Quantum bond vibrations in an acyclic C₁₁H₁₃⁻ skeleton

In a Su–Schrieffer–Heeger model without Coulomb terms, 12 π electrons in all, each of spin ½, move on 11 carbon atoms, bonded along 1–2–3–4–5–6–7–8, 3–11, 6–10, 7–9. The one-electron matrix h has −t on each of the 10 bonds, and each t is the coordinate of its own untruncated oscillator, with the potential (t − 1)²/κ and the quantum ω. In units of an unstrained bond's hopping, κ = 0.8 and ω = 0.1. Enclose the ground energy E, counted from the free oscillators' zero-point energy.

Bounds are rounded outwards (lower ones down, upper ones up), and both terms of a bond's energy are rounded so as to lower it. The tables' gaps come from the printed numbers.

At t = 1, det(x + h) = x(x⁴ − 4x² + 2)(x⁶ − 6x⁴ + 7x² − 1). The occupied Hückel levels are −2.119, −1.848, −1.159, −0.765, −0.407, 0, which before rounding give −12.597. A Lewis structure that doubles 1–2, 3–11, 4–5, 6–10, 7–9, at t = 1.8, gives E ≤ −5·2.8 = −14.

At any geometry the electrons' energy is at least −tr|X| + μ, with X = h − μ, and tr|X| ≤ tr(A + XA⁻¹X)/2 for every matrix A > 0. That is quadratic in the t's, so H lies above a set of softened harmonic oscillators. For μ = 0 and a diagonal A, each atom adds −A/2. A bond gains −ct², with c the mean of 1/A on its two atoms, and its ground energy is −c/(1 − κc) + (ω/2)(√(1 − κc) − 1).
A = 2.2, as in McClelland's bound, gives E ≥ −11·1.1 − 10(0.7143 + 0.0102) = −19.345. Better, take A = 1.7 on the five atoms with one bond, 2.2 on the three atoms with two bonds and 2.7 on the three atoms with three bonds:
one bond of type 1–2: c = 195/374, 1 − κc = 109/187, energy −0.8945 − 0.0119
four bonds of type 1–3: c = 220/459, 1 − κc = 283/459, energy −0.7774 − 0.0108
one bond of type 2–2: c = 5/11, 1 − κc = 7/11, energy −0.7143 − 0.0102
three bonds of type 2–3: c = 245/594, 1 − κc = 199/297, energy −0.6156 − 0.0091
one bond of type 3–3: c = 10/27, 1 − κc = 19/27, energy −0.5264 − 0.0081
So E ≥ −(5·1.7 + 3·2.2 + 3·2.7)/2 − 1·0.9064 − 4·0.7882 − 1·0.7245 − 3·0.6247 − 1·0.5345 = −18.7923.

From above, relaxing the bonds to t = 1 + κp, with p the bond order, moves the levels to −3.06, −2.70, −1.90, −1.39, −0.88, 0, at an elastic cost of 3.663. From the unrounded levels, that determinant gives E ≤ −16.173, and mixing in states with one phonon and one electron–hole pair gives E ≤ −16.204 (10 ms). The unrounded levels' HOMO–LUMO gap goes from 0.407 to 0.875. The tables give upper minus lower bound relative to the upper bound's gain over Hückel, here 3.607. The choice A = |X|, with μ at the Fermi level, makes the inequality exact at one geometry. At the relaxed one its diagonal is 1.66, 2.06, 2.35, 1.94, 1.95, 2.32, 2.44, 1.26, 1.26, 1.52, 1.50. The first two rows are worked above, and the last bound is a separate certificate with a full matrix A.
A | E ≥ | gap
a number | −19.345 | 87%
by number of bonds | −18.7923 | 72%
|X| with every t ≈ 1.50 | no bound: the oscillators are unstable | undefined
|X| at the relaxed geometry | no bound: the oscillators are unstable | undefined
optimized (20 ms) | −16.367 | 4.5%

The optimized A leaves frequencies of 0.24, 0.46, 0.51, 0.60, 0.65, 0.71, 0.75, 0.78, 0.81, 0.83 times ω. Against the determinant it loses 0.194, 5.3% of that in the potential's minimum and 94.7% in zero-point energy, while the phonon admixture gains 0.031. Uncertified:
bonds | Hückel p | relaxed t | mean t in the lower bound
1–2 | 0.91 | 1.76 | 1.75
2–3 | 0.40 | 1.26 | 1.26
3–4 | 0.44 | 1.28 | 1.29
3–11 | 0.80 | 1.70 | 1.68
4–5 | 0.81 | 1.70 | 1.68
5–6 | 0.45 | 1.28 | 1.30
6–7 | 0.35 | 1.23 | 1.23
6–10 | 0.82 | 1.71 | 1.69
7–8, 7–9 | 0.66 | 1.54 | 1.54

one change | range of relaxed t | E ≥, relaxed A | E ≥, optimized A | E ≤ | gap
ω = 0.03 | as above | unstable | −16.235 | −16.183 | 1.5%
ω = 0.3 | as above | unstable | −16.712 | −16.258 | 12%
ω = 0.5 | as above | unstable | −17.030 | −16.305 | 20%
ω = 1 | as above | unstable | −17.758 | −16.402 | 36%
κ = 0.1 | 1.03 to 1.09 | −13.066 | −13.065 | −13.038 | 6.1%
κ = 0.2 | 1.07 to 1.18 | −13.535 | −13.534 | −13.483 | 5.8%
κ = 0.3 | 1.10 to 1.28 | −14.005 | −14.003 | −13.931 | 5.4%
κ = 1.2 | 1.31 to 2.15 | unstable | −18.292 | −18.060 | 4.2%
κ = 1.5 | 1.36 to 2.44 | unstable | −19.757 | −19.470 | 4.2%